Certifying the spin gap of an acyclic C₁₁H₁₃ radical in the Hubbard model

The molecule is C₁₁H₁₃, with the SMILES [CH2]C(=C)C=CC=C(C=C)C=C. Its 11 carbons, numbered in that order, have one π orbital each, and the 10 bonds are 1–2–3, 4–5–6–7–8–9, 10–11, 2–4 and 7–10. The Hamiltonian is H = −t Σ hᵢⱼ + U Σ nᵢ↑nᵢ↓, where hᵢⱼ = Σσ (c†ᵢσ cⱼσ + h.c.) hops along a bond. Here t = 1 and U = 3, so energies are in units of t.

For 11 π electrons in this finite lattice model, E(S) is the lowest energy with total spin S. Which spin lies lowest, and by how much?

Bounds are rounded outwards (lower ones down, upper ones up). Gaps and percentages come from the rounded numbers.

The Hückel levels are ±2.0684, ±1.8214, ±1.1381, ±1, ±0.3298 and 0, so 11 free electrons leave an open shell, with one in the orbital at 0. That level is spanned by |1⟩ − |3⟩. Atoms 1, 3, 4, 6, 8 and 10 form one sublattice, against five in the other, so Lieb's theorem gives S = 1/2, but not the size of the gap. The table has the first four of the six possible spins.

S | multiplets | free electrons | E(S) ≤ (Lanczos vector)
1/2 | 104,544 | −12.72 | −6.898
3/2 | 81,675 | −12.06 | −6.567
5/2 | 24,200 | −10.06 | −5.517
7/2 | 2,904 | −7.78 | −4.271

The trial states suggest Δ = E(3/2) − E(1/2) ≈ 0.331, but a positive lower bound on Δ needs a lower bound on E(3/2) above −6.898. We minimize ⟨H⟩ over moments for which ⟨A†B⟩ is a positive semidefinite matrix, and verify the dual solution in interval arithmetic. The sector enters as ⟨A†Z⟩ = 0 for Z = Σnᵢ − 11 and the total Sᶻ − S and S⁺, which annihilate a multiplet's top state. Moments are averaged over particle–hole conjugation and the four permutations of the atoms that preserve H. Rung 0 draws A and B from 1, cᵢσ, nᵢ, nᵢ↑nᵢ↓, cᵢ↑cᵢ↓ and the spins Sᵢ, and each later rung adds a family, all together with adjoints, spin-rotated images and i ↔ j.

rung | added | moments | seconds | E(1/2) ≥ | E(3/2) ≥ | Δ ≥ | Δ ≤
0 | – | 269 and 269 | 0.3 | −12.716 | −12.056 | −5.158 | 6.149
1 | nᵢ↓cᵢ↑ on the 11 atoms | 362 and 362 | 0.4 | −7.628 | −7.110 | −0.212 | 1.061
2 | Sᶻᵢcⱼ↑ + S⁻ᵢcⱼ↓ on the 10 bonds | 655 and 655 | 1.4 | −7.197 | −6.782 | 0.116 | 0.630
3 | Sᶻᵢcₖ↑ + S⁻ᵢcₖ↓ on the 11 pairs i, k two bonds apart | 1139 and 1139 | 4.5 | −7.060 | −6.725 | 0.173 | 0.493
4 | c†ⱼ↓cᵢ↑cᵢ↓ on the 10 bonds | 1706 and 1706 | 10 | −7.052 | −6.710 | 0.188 | 0.485
5 | c†ᵢσ cⱼσ′ and cᵢσ cⱼσ′ on the 10 bonds | 2022 and 2022 | 16 | −7.035 | −6.681 | 0.217 | 0.468
6 | nᵢcⱼ↑ on the 10 bonds | 2691 and 2691 | 30 | −6.999 | −6.651 | 0.247 | 0.432

Rung 2 is the first to prove Δ > 0, and the last bracket is 56% as wide as the expected gap. For the other spins, rung 1 without the condition on S⁺ gives E(S) ≥ −6.102 for all S ≥ 5/2. So the ground state is a doublet, and these bounds put every other spin at least 0.247 higher. The differences of each rung's two lower bounds, 0.518, 0.415, 0.335, 0.342, 0.354 and 0.348 from rung 1 on, are only estimates. At rung 5, a rotation-invariant mixture with only ⟨S²⟩ ≥ 15/4 has 963 moments and gives E(3/2) ≥ −7.030, a loss of 0.349. Keeping Sᶻ = 3/2 but dropping the condition on S⁺ gives −6.681, with no loss at these digits.

Some uncertified moments at rung 6, beside the symmetry-averaged trial states', are:

moment | S = 1/2, optimum | S = 1/2, trial | S = 3/2, optimum | S = 3/2, trial
⟨Sᶻ₁⟩ | 0.268 | 0.299 | 0.359 | 0.366
⟨Sᶻ₂⟩ | −0.074 | −0.089 | −0.104 | −0.120
⟨Sᶻ₄⟩ | 0.056 | 0.060 | 0.246 | 0.279
⟨Sᶻ₅⟩ | −0.029 | −0.046 | 0.0004 | −0.010
⟨Sᶻ₆⟩ | 0.029 | 0.032 | 0.140 | 0.140
⟨Sᶻ₇⟩ | −0.016 | −0.031 | 0.139 | 0.164
⟨Sᶻ₈⟩ | 0.008 | 0.014 | −0.029 | −0.057
⟨Sᶻ₉⟩ | −0.009 | −0.026 | 0.210 | 0.215
⟨h₁₂⟩ | 1.056 | 1.085 | 1.005 | 1.016
⟨h₂₄⟩ | 0.831 | 0.755 | 0.932 | 0.926
⟨h₄₅⟩ | 1.255 | 1.314 | 0.937 | 0.876
⟨h₅₆⟩ | 0.980 | 0.915 | 1.259 | 1.320
⟨h₆₇⟩ | 1.164 | 1.212 | 0.750 | 0.668
⟨h₇₈⟩ | 0.812 | 0.766 | 0.961 | 0.961
⟨h₈₉⟩ | 1.423 | 1.464 | 1.242 | 1.281
electrons per orbital at −1.0000 | 1.804 | 1.807 | 1.752 | 1.774
electrons per orbital at −0.3298 | 1.562 | 1.630 | 1.087 | 1.043
electrons per orbital at 0.0000 | 1.000 | 1.000 | 1.000 | 1.000
electrons per orbital at 0.3298 | 0.438 | 0.370 | 0.913 | 0.957
electrons per orbital at 1.0000 | 0.196 | 0.193 | 0.248 | 0.226

For other values of U the first rungs give these lower bounds on Δ.

U | E(1/2) ≤ | E(3/2) ≤ | difference | rung 1 | rung 2 | rung 3 | rung 4 | rung 5
1 | −10.327 | −9.823 | 0.504 | 0.382 | 0.450 | 0.464 | 0.471 | 0.484
2 | −8.400 | −7.996 | 0.404 | 0.053 | 0.260 | 0.295 | 0.309 | 0.336
4 | −5.755 | −5.478 | 0.277 | −0.388 | 0.018 | 0.099 | 0.113 | 0.138
8 | −3.298 | −3.139 | 0.159 | −0.509 | −0.103 | 0.025 | 0.032 | 0.042
16 | −1.720 | −1.636 | 0.084 | −0.339 | −0.087 | 0.018 | 0.019 | 0.023